Free energy of the spin-½ Heisenberg model on the bilayer square lattice with two types of bond at T = 4

The infinite bilayer square lattice has sites A and B in each cell (x,y). With a bare letter meaning cell 0, the bonds of type 1 are the translates of A–A(1,0), A–B and B–B(1,0); those of type 2 are the translates of A–A(0,1) and B–B(0,1). Each site has Pauli matrices σ = (X, Y, Z), and H is the sum of σᵢ·σⱼ over bonds of type 1 and −(1/2) σᵢ·σⱼ over bonds of type 2. Bound f = −T ln tr e^(−H/T) per site.

Bounds are rounded outwards (lower ones down, upper ones up). Gaps and their scale Δ come from the printed numbers, and Δ is rounded up.

Cover the lattice with copies of a tile of N sites. The product of their Gibbs states gives Nf ≤ −T ln tr e^(−H_tile/T) + ⟨cut bonds⟩ (Gibbs–Bogoliubov).

The tile 1 = A, 2 = B has these levels.
total spin 0: −3
total spin 1: 1
The trace is e^(3/4) + 3e^(−1/4) ≈ 4.4534, and the cut bonds average zero, so f ≤ −2.9873.

The tile 1 = A(−1,0), 2 = B(−1,0), 3 = A, 4 = B, repeated by (2,0) and (0,1), has these levels.
total spin 0: −8, 0
total spin 1: −4, 0 (×2)
total spin 2: 4
The trace is e^(2) + 3e^(1) + 7 + 5e^(−1) ≈ 24.383, so f ≤ −3.1938.

The tile 1 = A(−1,0), 2 = B(−1,0), 3 = A, 4 = B, 5 = A(1,0), 6 = B(1,0), repeated by (3,0) and (0,1), has these levels.
total spin 0: the characteristic polynomial has the factor E³ + 15E² + 27E − 51, and the levels are −12.518, −5, −3.611, −1, 1.128
total spin 1: the characteristic polynomial has the factor E⁴ + 10E³ − 8E² − 138E + 7, and the levels are −9.241, −2 − √17, −5, −4.296, −3, 0.051, 1, −2 + √17, 3.486
total spin 2: −3, 1 (×2), 3, 5
total spin 3: 7
With them unrounded, the trace is e^(3.13) + 3e^(2.31) + 3e^(1.53) + 4e^(5/4) + 3e^(1.07) + … ≈ 132.25, so f ≤ −3.2564.

These are the bounds from the tiles found to keep the most squared coupling, with times that leave out that search.
N | bonds kept | f ≤ | time
2 | 1 of 5 | −2.9873 | 0.01 s
4 | 4 of 10 | −3.1938 | <0.01 s
6 | 7 of 15 | −3.2564 | 0.01 s
8 | 10 of 20 | −3.2880 | 0.02 s
10 | 13 of 25 | −3.3069 | 0.1 s
12 | 16 of 30 | −3.3195 | 1 s

Now order the sites by y, then x, then letter. Give each a shield, a few earlier sites, and let h be its bonds to earlier sites. By strong subadditivity, f is at least the mean over sites of ⟨h⟩ − T[S(site and shield) − S(shield)]. Each term alone is at least −T ln λmax(R), where R is e^(−h/T) traced over the site.
A has the earlier neighbours A(−1,0), A(0,−1), and R has eigenvalues 2.205 (×3), 2.476. Its shield then grows by B(−1,0), A(1,−1), B(0,−1), B(1,−1).
B has the earlier neighbours A, B(−1,0), B(0,−1), and R has eigenvalues 2.043 (×2), 2.528 (×4), 2.958 (×2). Its shield then grows by B(1,−1), B(2,−1), A(1,−1).
So −2 ln(2.476 × 2.958) gives f ≥ −3.99. The Markov entropy decomposition instead minimizes that mean over density matrices that agree wherever their images under H's symmetries overlap, with shields grown to k sites. Its gap to the best tiling's f ≤ −3.3195 is given relative to Δ = 0.741, the most that the best lower bound lets f lie below −T ln 2.
k | unknown averages | f ≥ | gap/Δ | time
2 | 10 | −3.7051 | 52% | 0.2 s
3 | 15 | −3.6139 | 40% | 0.1 s
4 | 45 | −3.5546 | 32% | 0.3 s
5 | 169 | −3.5222 | 27% | 2 s
6 | 513 | −3.5130 | 26% | 9 s

These are some uncertified averages in the density matrices that attain those bounds, with a dash where none of them holds the sites.
average | k = 2 | k = 3 | k = 6
⟨XX⟩ on A, A(1,0) | −0.340 | −0.317 | −0.304
⟨XX⟩ on A, B | −0.350 | −0.323 | −0.303
⟨XX⟩ on A, A(0,1) | 0.195 | 0.193 | 0.119
⟨ZZ⟩ on A, B(−1,0) | 0.333 | 0.174 | 0.127
⟨ZZ⟩ on A(−1,0), A(0,−1) | −0.425 | −0.401 | −0.079
⟨ZZ⟩ on A(0,−1), B(−1,0) | – | 0.326 | 0.062
⟨ZZ⟩ on A, B(0,−1) | −0.395 | −0.341 | −0.072

With translations as the only lattice symmetry, k = 5 gives −3.5341. For comparison, the high-temperature series −T ln 2 − (21/8)T⁻¹ − (11/8)T⁻² + (149/64)T⁻³ is no bound. It is set beside the bounds on f here.
T | k = 5 ≥ | tiles ≤ | series
16 | −11.261 | −11.220 | −11.259
8 | −5.897 | −5.812 | −5.890
4 | −3.523 | −3.319 | −3.478
2 | −2.885 | −2.409 | −2.752
1 | −2.954 | −2.220 | −2.365